The spinless Salpeter equation for two quarks of mass 5 GeV in a Cornell potential with a Gaussian contact term

In the continuum in three dimensions (ħ = c = 1, r in GeV⁻¹), H = 2√(p² + 25) + V(r), with V = −0.5/r + 0.18r − 0.6e^(−r²). Bound the lowest level E for ℓ = 0, 1 and 2. Gaps are relative to the kinetic energy, without the rest mass.

Bounds are rounded outwards (lower ones down, upper ones up). Gaps and other percentages come from the printed numbers.

Two local substitutes for the root give lower bounds. One is Herbst's inequality, which in the sector ℓ is |p| ≥ C/r with C = 2Γ(ℓ/2 + 1)²/Γ(ℓ/2 + ½)². It's applied after √(p² + 25) ≥ s|p| + 5√(1 − s²) for any s in [0, 1]. The other uses that the square root is operator monotone: for any φ(r), 25 + p² ≥ M = 25 + φ′ + (2ℓ + 2)φ/r − φ², so H ≥ V + 2√M if M ≥ 0. From above, the root lies below each tangent (25 + p² + μ²)/(2μ), which gives a Schrödinger operator, and Ritz's method can take it exactly in momentum space. All bounds are proved in interval arithmetic. Brackets show the gap to the best bound on the other side.

For ℓ = 0, where the kinetic energy is about 0.793 (uncertified):
- With C = 2/π and s = 0.43, V + 0.86C/r ≥ −0.3361, with its minimum at r ≈ 0.30, and the mass adds about 9.0283, so E ≥ 8.692 (101%).
- φ = 0.5/r gives M = 0.25/r² + 25 and E ≥ 8.10 (176%), tightest at r ≈ 0.17.
- φ = 0.17/r + 2.3r/(0.2 + r) gives M = 0.1411/r² + 25 + 6.118/(0.2 + r) − 2.3r/(0.2 + r)² − 5.29r²/(0.2 + r)² and E ≥ 9.416 (10%), tightest at r ≈ 0.69.
- φ = 0.183/r + 2.66r/(0.2 + r) − 0.32r/(0.25 + r²) gives M = 0.149511/r² + 25 + 7.00644/(0.2 + r) − 0.84288/(0.25 + r²) − 2.66r/(0.2 + r)² − 7.0756r²/(0.2 + r)² + 1.7024r²/((0.2 + r)(0.25 + r²)) + 0.5376r²/(0.25 + r²)² and E ≥ 9.456 (5.1%), tightest at r ≈ 0.13, 0.65 and 2.4.
- The best φ solves a Klein–Gordon problem: a validated node count shows 25 + p² ≥ max(9.481 − V, 0)²/4, so E ≥ 9.481 (1.9%).
- The nonrelativistic tangent μ = 5 adds 10 to the level of p²/5 + V, at most −0.4400, so E ≤ 9.560 (10%).
- The tangent μ = 5.36 adds about 10.0242 to the level of p²/5.36 + V, at most −0.4873, so E ≤ 9.537 (7.1%).
- The radial function e^(−2.1r) has ⟨V⟩ ≈ −1.2905 and ⟨p²⟩ = 4.41, so Jensen's inequality would put its kinetic term below 10.8462. Its momentum density, ∝ p²/(p² + 4.41)⁴, gives about 10.7907, so E ≤ 9.501 (2.5%).
- Polynomials of 4, 6 and 8 terms times e^(−4r) give E ≤ 9.49864, 9.49661 and 9.49634 (1.1 s).
So 9.481 ≤ E ≤ 9.49634, a gap of 1.9%. The last Ritz step gained 1.8% of that.

For ℓ = 1, where the kinetic energy is about 0.481 (uncertified):
- With C = π/2 and s = 0.33, V + 0.66C/r ≥ 0.4914, with its minimum at r ≈ 0.90, and the mass adds about 9.4398, so E ≥ 9.931 (65%).
- φ = 1.5/r gives M = 2.25/r² + 25 and E ≥ 9.877 (76%), tightest at r ≈ 0.85.
- φ = 0.3/r + 1.666r/√(1 + r²) gives M = 0.81/r² + 25 + 7.3304/√(1 + r²) − 2.775556r²/(1 + r²) − 1.666r²/(1 + r²)^(3/2) and E ≥ 10.229 (2.8%), tightest at r ≈ 0.82 and 2.2.
- φ = 0.14/r + 1.69r/√(1 + r²) + 0.84r e^(−2r) gives M = 0.4004/r² + 25 + 7.9768/√(1 + r²) − 2.8561r²/(1 + r²) − 1.69r²/(1 + r²)^(3/2) + 3.9648e^(−2r) − 1.68r e^(−2r) − 2.8392r²e^(−2r)/√(1 + r²) − 0.7056r²e^(−4r) and E ≥ 10.2368 (1.2%), tightest at r ≈ 0.36, 0.98 and 2.0.
- The best φ gives E ≥ 10.24202 (0.073%).
- The nonrelativistic tangent μ = 5 adds 10 to the level of p²/5 + V, at most 0.260838, so E ≤ 10.26084 (3.9%).
- The tangent μ = 5.23 adds about 10.010115 to the level of p²/5.23 + V, at most 0.240400, so E ≤ 10.25052 (1.8%).
- The radial function r e^(−1.6r) has ⟨V⟩ ≈ −0.242146 and ⟨p²⟩ = 2.56, so Jensen's inequality would put its kinetic term below 10.499524. Its momentum density, ∝ p⁴/(p² + 2.56)⁶, gives about 10.487436, so E ≤ 10.24529 (0.68%).
- Polynomials of 4, 6 and 8 terms times r e^(−3r) give E ≤ 10.2436505, 10.2423736 and 10.2423734 (1.2 s).
So 10.24202 ≤ E ≤ 10.2423734, a gap of 0.073%. The last Ritz step gained under 0.1% of that.

For ℓ = 2, where the kinetic energy is about 0.390 (uncertified):
- With C = 8/π and s = 0.27, V + 0.54C/r ≥ 0.7863, with its minimum at r ≈ 1.9, and the mass adds about 9.6286, so E ≥ 10.414 (38%).
- φ = 2.5/r gives M = 6.25/r² + 25 and E ≥ 10.401 (42%), tightest at r ≈ 1.8.
- φ = 0.8/r + 3.3r/(5 + r) gives M = 3.36/r² + 25 + 17.82/(5 + r) − 3.3r/(5 + r)² − 10.89r²/(5 + r)² and E ≥ 10.5541 (2.3%), tightest at r ≈ 1.3 and 2.8.
- φ = 0.74/r + 3.304r/(5 + r) − 20r e^(−5r) gives M = 3.1524/r² + 25 + 18.23808/(5 + r) − 3.304r/(5 + r)² − 10.916416r²/(5 + r)² − 110.4e^(−5r) + 100r e^(−5r) + 132.16r²e^(−5r)/(5 + r) − 400r²e^(−10r) and E ≥ 10.5587 (1.1%), tightest at r ≈ 1.3 and 2.7.
- The best φ gives E ≥ 10.563020 (0.019%).
- The nonrelativistic tangent μ = 5 adds 10 to the level of p²/5 + V, at most 0.5735954, so E ≤ 10.573596 (2.7%).
- The tangent μ = 5.19 adds about 10.0069557 to the level of p²/5.19 + V, at most 0.5595058, so E ≤ 10.566462 (0.88%).
- The radial function r² e^(−1.4r) has ⟨V⟩ ≈ 0.1895528 and ⟨p²⟩ = 1.96, so Jensen's inequality would put its kinetic term below 10.3846040. Its momentum density, ∝ p⁶/(p² + 1.96)⁸, gives about 10.3796598, so E ≤ 10.569213 (1.6%).
- Polynomials of 4, 6 and 8 terms times r² e^(−3r) give E ≤ 10.570413, 10.563111 and 10.563094 (1.2 s).
So 10.563020 ≤ E ≤ 10.563094, a gap of 0.019%. The last Ritz step gained 23% of that.

The step from ℓ = 0 to ℓ = 1 is therefore between 0.745 and 0.762 GeV.